Testing six moments of three qubits

X, Y, Z are Pauli matrices. Does any state have these means?
  (a) ⟨Z₁⟩ = −1, ⟨Z₃⟩ = −0.3, ⟨X₁X₂⟩ = 0, ⟨X₂X₃⟩ = 0.5, ⟨Y₁Y₃⟩ = −0.3, ⟨Z₁Z₃⟩ = 0
  (b) ⟨Z₁⟩ = −0.7, ⟨Z₃⟩ = −0.2, ⟨X₁X₂⟩ = 0.6, ⟨X₂X₃⟩ = 0.2, ⟨Y₁Y₃⟩ = −0.3, ⟨Z₁Z₃⟩ = −0.2
  (c) ⟨Z₁⟩ = −0.4, ⟨Z₃⟩ = 0.4, ⟨X₁X₂⟩ = −0.4, ⟨X₂X₃⟩ = −0.4, ⟨Y₁Y₃⟩ = 0.2, ⟨Z₁Z₃⟩ = −0.2
  (d) ⟨Z₁⟩ = −0.1, ⟨Z₃⟩ = −0.5, ⟨X₁X₂⟩ = 0.9, ⟨X₂X₃⟩ = 0.7, ⟨Y₁Y₃⟩ = −0.6, ⟨Z₁Z₃⟩ = 0.4

(a) For A = x₁ + x₂·Z₁ + x₃·iY₁X₂ + x₄·Z₃ + x₅·iX₂Y₃ with real x, every state has ⟨A†A⟩ = xᵀMx ≥ 0. Here Mᵢⱼ is the real part of ⟨Oᵢ†Oⱼ⟩, for the operators O in A:
  M₁₁ = 1; M₁₂ = ⟨Z₁⟩; M₁₃ = 0; M₁₄ = ⟨Z₃⟩; M₁₅ = 0
  M₂₂ = 1; M₂₃ = ⟨X₁X₂⟩; M₂₄ = ⟨Z₁Z₃⟩; M₂₅ = 0
  M₃₃ = 1; M₃₄ = 0; M₃₅ = ⟨Y₁Y₃⟩
  M₄₄ = 1; M₄₅ = ⟨X₂X₃⟩
  M₅₅ = 1
With the given numbers, M = [[1, −1, 0, −0.3, 0], [−1, 1, 0, 0, 0], [0, 0, 1, 0, −0.3], [−0.3, 0, 0, 1, 0.5], [0, 0, −0.3, 0.5, 1]]. No principal 2 × 2 minor is negative. Completing squares,
  10xᵀMx = 10(−x₁ + x₂)² + (1/10)(10x₃ − 3x₅)² + (1/910)(50x₄ + 91x₅)² + (3/20020)(−91x₁ + 220x₄)² − (273/220)x₁².

The squared forms are independent, so a negative coefficient makes xᵀMx negative for some x, and no state has these means. For example, A = 2 + 2Z₁ + Z₃ demands 9 + 8⟨Z₁⟩ + 4⟨Z₃⟩ + 4⟨Z₁Z₃⟩ ≥ 0, but 9 + 8·(−1) + 4·(−0.3) = −0.2.

(b) With the given numbers, M = [[1, −0.7, 0, −0.2, 0], [−0.7, 1, 0.6, −0.2, 0], [0, 0.6, 1, 0, −0.3], [−0.2, −0.2, 0, 1, 0.2], [0, 0, −0.3, 0.2, 1]]. Completing squares,
  10xᵀMx = (1/10)(10x₁ − 7x₂ − 2x₄)² + (1/10)(6x₂ + 10x₃ − 3x₅)² + (1/150)(15x₂ − 34x₄ + 18x₅)² + (2/5325)(71x₄ + 228x₅)² − (1787/142)x₅².

No state has these means: A = 2 + 3Z₁ − 2iY₁X₂ + Z₃ − iX₂Y₃ demands 19 + 12⟨Z₁⟩ + 4⟨Z₃⟩ − 12⟨X₁X₂⟩ + 6⟨Z₁Z₃⟩ + 4⟨Y₁Y₃⟩ − 2⟨X₂X₃⟩ ≥ 0, but 19 + 12·(−0.7) + 4·(−0.2) − 12·0.6 + 6·(−0.2) + 4·(−0.3) − 2·0.2 = −0.2.

(c) With the given numbers, M = [[1, −0.4, 0, 0.4, 0], [−0.4, 1, −0.4, −0.2, 0], [0, −0.4, 1, 0, 0.2], [0.4, −0.2, 0, 1, −0.4], [0, 0, 0.2, −0.4, 1]]. Completing squares,
  5xᵀMx = (1/5)(5x₁ − 2x₂ + 2x₄)² + (1/5)(−2x₂ + 5x₃ + x₅)² + (1/30)(x₂ − 5x₄ + 12x₅)² + (1/3030)(101x₂ − x₄)² + (340/101)x₄².

No square has a negative coefficient, which proves nothing by itself. But the means are those of |↑↑↑⟩ − |↑↑↓⟩ + |↑↓↑⟩ − |↓↑↑⟩ + |↓↑↓⟩ − 2|↓↓↑⟩ − |↓↓↓⟩ (with Z = 1 on ↑), of squared norm 10.

(d) With the given numbers, M = [[1, −0.1, 0, −0.5, 0], [−0.1, 1, 0.9, 0.4, 0], [0, 0.9, 1, 0, −0.6], [−0.5, 0.4, 0, 1, 0.7], [0, 0, −0.6, 0.7, 1]]. Completing squares,
  10xᵀMx = (1/10)(10x₁ − x₂ − 5x₄)² + (1/10)(9x₂ + 10x₃ − 6x₅)² + (1/30)(7x₂ + 15x₄ + 14x₅)² + (1/150)(5x₂ + 64x₅)² − (686/25)x₅².

No state has these means: A = 2Z₁ − 2iY₁X₂ + Z₃ − 2iX₂Y₃ demands 13 − 8⟨X₁X₂⟩ + 4⟨Z₁Z₃⟩ + 8⟨Y₁Y₃⟩ − 4⟨X₂X₃⟩ ≥ 0, but 13 − 8·0.9 + 4·0.4 + 8·(−0.6) − 4·0.7 = −0.2.